The Ising ferromagnet in a field on a three-dimensional net with coordination 3, 4, 6 and 7, from its Lee–Yang zeros

The infinite net has sites A, B, C and D in each cell (r₁,r₂,r₃). The bonds are A–B, A–C, A–D(0,−1,0), A–D(1,−1,0), B–C, B–C(−1,0,0), C–C(0,0,1), C–D, C–D(1,0,0), D–D(0,0,1) and their translates, where a bare letter means cell 0. Relative to all spins up, each bond of unlike spins has weight u = e^(−2βJ) = 2/3, and each down spin z = e^(−2βh) = 1/3. Bound p = lim (ln Z)/N per site.

Bounds, including that on the zeros' angle, are rounded outwards (lower ones down, upper ones up). Gaps come from the printed numbers.

By Lee and Yang all zeros lie at z = e^(iθ), so p is the mean of g(x) = ½ ln(4/9 + (1/3)x) over x = 2 − 2cos θ in [0, 4], and g's derivatives alternate in sign. The cluster expansion p = Σ bₖzᵏ gives cₖ = ⟨cos kθ⟩ = −k bₖ, and then ⟨x⟩ = 2 − 2c₁, ⟨x²⟩ = 6 − 8c₁ + 2c₂, and so on.

A cell has one site of coordination 3, one site of coordination 4, one site of coordination 6 and one site of coordination 7, ten bonds, one triangle and four four-rings. Expanding the density of down spins on Weitz's tree of self-avoiding walks gives, per cell of four sites:
4b₁ = u³ + u⁴ + u⁶ + u⁷, so c₁ = −350/2187
4b₂ = u⁵ − (1/2)u⁶ − u⁷ + (7/2)u⁸ + u⁹ − 3u¹⁰ + u¹¹ − (1/2)u¹² − 2u¹³ − (3/2)u¹⁴, so c₂ ≈ −0.06605
4b₃ = (7/3)u⁹ + 4u¹⁰ − 7u¹¹ − (5/3)u¹² + 17u¹³ − 10u¹⁴ − 22u¹⁵ + 7u¹⁶ + 4u¹⁷ − (17/3)u¹⁸ + 3u¹⁹ + 7u²⁰ + (10/3)u²¹, so c₃ ≈ −0.04061
4b₄ = u⁹ − (1/2)u¹⁰ + 2u¹¹ + (7/4)u¹² − 10u¹³ + (65/2)u¹⁴ + 20u¹⁵ − (421/4)u¹⁶ − u¹⁷ + (231/2)u¹⁸ − 98u¹⁹ − (181/2)u²⁰ + 130u²¹ + (137/2)u²² − 42u²³ + (23/4)u²⁴ + 24u²⁵ − 20u²⁶ − 26u²⁷ − (35/4)u²⁸, so c₄ ≈ −0.03673
4b₅ = u¹¹ − u¹² + u¹³ + 7u¹⁴ + (106/5)u¹⁵ + 56u¹⁶ − 131u¹⁷ − 181u¹⁸ + 450u¹⁹ + (6/5)u²⁰ − 1051u²¹ + 453u²² + 1184u²³ − 831u²⁴ − 445u²⁵ + 1135u²⁶ + 83u²⁷ − 847u²⁸ − 137u²⁹ + (936/5)u³⁰ − 116u³¹ − 78u³² + 115u³³ + 99u³⁴ + (126/5)u³⁵, so c₅ ≈ −0.03002
The next cₖ are about −0.0274, −0.0229, −0.0211.

For k = 0, 1, …, the moments mₖ = ⟨xᵏ⟩ begin 1, 5074/2187, 3798838/531441, then about 24.0897, 84.8014, 306.343. The means of (4 − x)xᵏ begin 3674/2187, 1133090/531441, then about 4.50306, 11.5573, 32.8626. These means, and the rules and series below, use the unrounded cₖ.

A Gauss, Radau or Lobatto rule replaces the spectrum by a few weighted nodes with the same moments up to order K, fixing none, one or both ends of x's range as nodes. The others are the roots of a polynomial that is orthogonal under the weight which vanishes at those ends. The rule integrates a Hermite interpolant of g, whose remainder has one sign, so rules with a node at 0 give lower bounds and the others upper bounds.
K = 1: Lobatto gives 0.4200 g(0) + 0.5800 g(4) ≈ −0.1703 + 0.1669, so p ≥ −0.004.
   Gauss gives g(2.320), so p ≤ 0.099.
K = 2: Radau gives 0.2470 g(0) + 0.7530 g(3.081) ≈ −0.100 + 0.145, so p ≥ 0.045.
   Radau gives 0.6152 g(1.269) + 0.3848 g(4) ≈ −0.044 + 0.111, so p ≤ 0.067.
K = 3: Lobatto gives 0.1676 g(0) + 0.5347 g(2.112) + 0.2977 g(4) ≈ −0.0680 + 0.0370 + 0.0856, so p ≥ 0.0546.
   Gauss, from the roots of x² − 4.251x + 2.715, gives 0.4276 g(0.7828) + 0.5724 g(3.468) ≈ −0.0746 + 0.1346, so p ≤ 0.0600.
K = 4: Radau, from the roots of x² − 5.121x + 5.396, gives 0.1227 g(0) + 0.4045 g(1.483) + 0.4728 g(3.638) ≈ −0.0498 − 0.0128 + 0.1194, so p ≥ 0.0568.
   Radau, from the roots of x² − 3.25094x + 1.44548, gives 0.3210 g(0.5315) + 0.4423 g(2.719) + 0.2367 g(4) ≈ −0.0763 + 0.0665 + 0.0681, so p ≤ 0.0583.

Gaps are relative to the last row's midpoint, p ≈ 0.0577.
K | p ≥ | p ≤ | gap/p
5 | 0.05745 | 0.05784 | 0.68%
6 | 0.05760 | 0.05772 | 0.21%
7 | 0.057645 | 0.057678 | 0.057%
8 | 0.0576579 | 0.0576672 | 0.016%
These rules and 8 exact moments took 3 s. Up to K = 1 the lower rules don't beat the trivial p ≥ 0. The cluster expansion begins with about 0.05335 + 0.003670 + 0.0005014 + 0.0001134 ≈ 0.05763. Over a range of z, until the bounds grow wide, K = 8 gives:
z | p ≥ | p ≤
1/10 | 0.016348 | 0.016349
1/4 | 0.042327 | 0.042329
1/3 | 0.057657 | 0.057668
1/2 | 0.09065 | 0.09099
3/4 | 0.1440 | 0.1541

The magnetization is M = ⟨(8/9)/(4/9 + (1/3)x)⟩. That function's derivatives have the opposite signs, so the K = 8 rules swap sides and give 0.87428 ≤ M ≤ 0.87446. The lowest node of the upper rule for p, x = 0.192, proves that zeros come within 0.442 radians of z = 1.